First hole band in a continuum model of twisted bilayer WSe₂ at 2°

Take a moiré period of 9.5 nm and a mass of 0.43 mₑ, rounded so that a wave p = (h, j), in reciprocal vectors 60° apart, costs 52|p|² = 52(h² + hj + j²) meV. Summing over g = (1, 0), (−1, 1), (0, −1), and with illustrative couplings, one valley's holes see −10 Σ cos(g·r + 145°) in layer 1 and −10 Σ cos(g·r − 145°) in layer 2. Tunnelling out of layer 2 multiplies by −24 Σ exp(iq·r), over q = (−1/3, −1/3), (2/3, −1/3), (−1/3, 2/3). Bloch vector k has p = k + G + K in layer 1 and k + G − K in layer 2, with K = (1/3, 1/3). G is any reciprocal vector. With bands E₁(k) ≤ E₂(k) ≤ …, bound the first one's width W and the gap Δ = min E₂ − max E₁, and test whether the band is topological.

Bounds not marked as approximate are rounded outwards (lower ones down, upper ones up), scaled squared distances up and margins down. Percentages and bounds on W and Δ come from the printed numbers.

The potential is at least −27.2 and the tunnelling at most 72 in norm, so H ≥ 52|p|² − 99.2. Using that on the waves beyond a cutoff, in the Schur complement, gives a lower matrix to set against Ritz's. At Γ and ±K, combine each wave with its turns by 120°, which takes (1, 0) to (−1, 1), and by 240°, weighted by 1, ωᵐ and ω²ᵐ, with ω = exp(2πi/3). H conserves this rotation index m, and the waves with |p|² ≤ 1/3 give these small matrices:

k | m | layer: diagonal entry | size of coupling | lowest level ≤ | with more waves
Γ | 0 | 1: 52/3 − 10 cos 145° ≈ 25.525; 2: 52/3 − 10 cos 145° ≈ 25.525 | 48 | −22.47 | [−25.21, −25.20]
Γ | 1 | 1: 52/3 − 10 cos 265° ≈ 18.205; 2: 52/3 − 10 cos 265° ≈ 18.205 | 24 | −5.79 | [−13.48, −13.47]
Γ | 2 | 1: 52/3 − 10 cos 25° ≈ 8.2703; 2: 52/3 − 10 cos 25° ≈ 8.2703 | 24 | −15.72 | [−18.34, −18.33]
K | 0 | 1: 52/3 − 10 cos 145° ≈ 25.52; 2: 0 | 24√3 | −30.72 | [−32.84, −32.83]
K | 1 | 1: 52/3 − 10 cos 25° ≈ 8.2703 | – | 8.28 | [−9.63, −9.62]
K | 2 | 1: 52/3 − 10 cos 265° ≈ 18.205 | – | 18.21 | [−4.84, −4.83]

Inversion with the layers swapped gives −K the levels of K, with the same m. In the whole zone |k| ≤ 1/√3, and one lower matrix serves for all levels below −8 if the omitted waves lie higher:

waves | omitted waves at least | upper − lower for E₁ and E₂ at the corners
24 | 52(√(13/3) − 1/√3)² − 99.2 ≈ 18 | up to about 1.2
42 | 52(√(19/3) − 1/√3)² − 99.2 ≈ 96 | up to about 0.0051

The symmetry k → −k, the rotations and a mirror with complex conjugation leave 1/12 of the zone, a triangle with corners Γ = (0, 0), M = (1/2, 0) and K = (1/3, 1/3). Cut it into cells, and let μ ≤ E₁ be the lower matrix's least eigenvalue. For any point c, μ − 52|k − c|² is concave in k, so its least value at the corners bounds the whole cell. With rounded entries, four triangles give E₁ ≥ −33.22:

corners | μ there | c | 52 × squared distance to c | least difference
Γ, M, (1/6, 1/6) | −25.21, −32.22, −30.51 | (0.38, 0) | 7.51, 0.75, 1.97 | −32.97
(1/6, 1/6), (1/3, 1/12), K | −30.51, −31.71, −32.84 | (0.33, 0.25) | 2.46, 1.42, 0.38 | −33.22
(1/3, 1/12), (5/12, 1/6), K | −31.71, −32.52, −32.84 | (0.33, 0.25) | 1.42, 0.38, 0.38 | −33.22
(1/3, 1/12), M, (5/12, 1/6) | −31.71, −32.22, −32.52 | (0.45, 0.11) | 0.91, 0.48, 0.13 | −32.70

From above, freeze each cell's lowest state at its centre. Its energy is convex in k, so the corners prove E₁ ≤ −23.41:

corners | frozen state's energy there
Γ, (1/4, 0), (1/12, 1/12) | −23.41, −28.97, −27.22
(1/12, 1/12), (1/4, 0), (1/6, 1/6) | −27.22, −29.15, −30.15
(1/6, 1/6), M, K | −29.88, −30.75, −31.85
(1/4, 0), M, (1/6, 1/6) | −29.50, −31.61, −29.50

E₂ is bounded from below like E₁, after adding to the lower matrix a large multiple of the projector on the centre's lowest state, which has rank one. Conversely, E₁ ≤ −32.8312 at K, E₁ ≥ −25.2037 at Γ and E₂ ≤ −18.3354 at Γ, so Δ ≤ 6.8683 and W ≥ 7.6275. The slack is the distance to that, as a share of it. Now bisect the worst cell repeatedly, each half keeping its parent's bound if that is better. Here the corner values and distances aren't rounded.

triangles, at most | min E₁ ≥ | max E₁ ≤ | min E₂ ≥ | W ≤ | slack | time
4 | −33.18 | −23.41 | −19.44 | 9.77 | 28% | 0.1 s
16 | −32.8388 | −25.2026 | −18.3362 | 7.6362 | 0.11% | 0.4 s

So 7.6275 ≤ W ≤ 7.6362 and 6.8664 ≤ Δ ≤ 6.8683 meV. The band is isolated, with Δ/W ≥ 0.89, and has m = 0, 0 and 0 at Γ, K and −K. Up to sign, their sum is the Chern number modulo 3, so that is a multiple of 3, perhaps zero.

As the phase varies from its 145°, these are the lowest state's m and the least margin by which it lies below the next:

phase | Γ | K | −K
10° | 0, by 36 | 0, by 44 | 0, by 44
40° | 0, by 31 | 0, by 40 | 0, by 40
70° | 0, by 23 | 0, by 34 | 0, by 34
100° | 0, by 15 | 0, by 28 | 0, by 28
130° | 0, by 8.6 | 0, by 23 | 0, by 23
160° | 0, by 6.2 | 0, by 23 | 0, by 23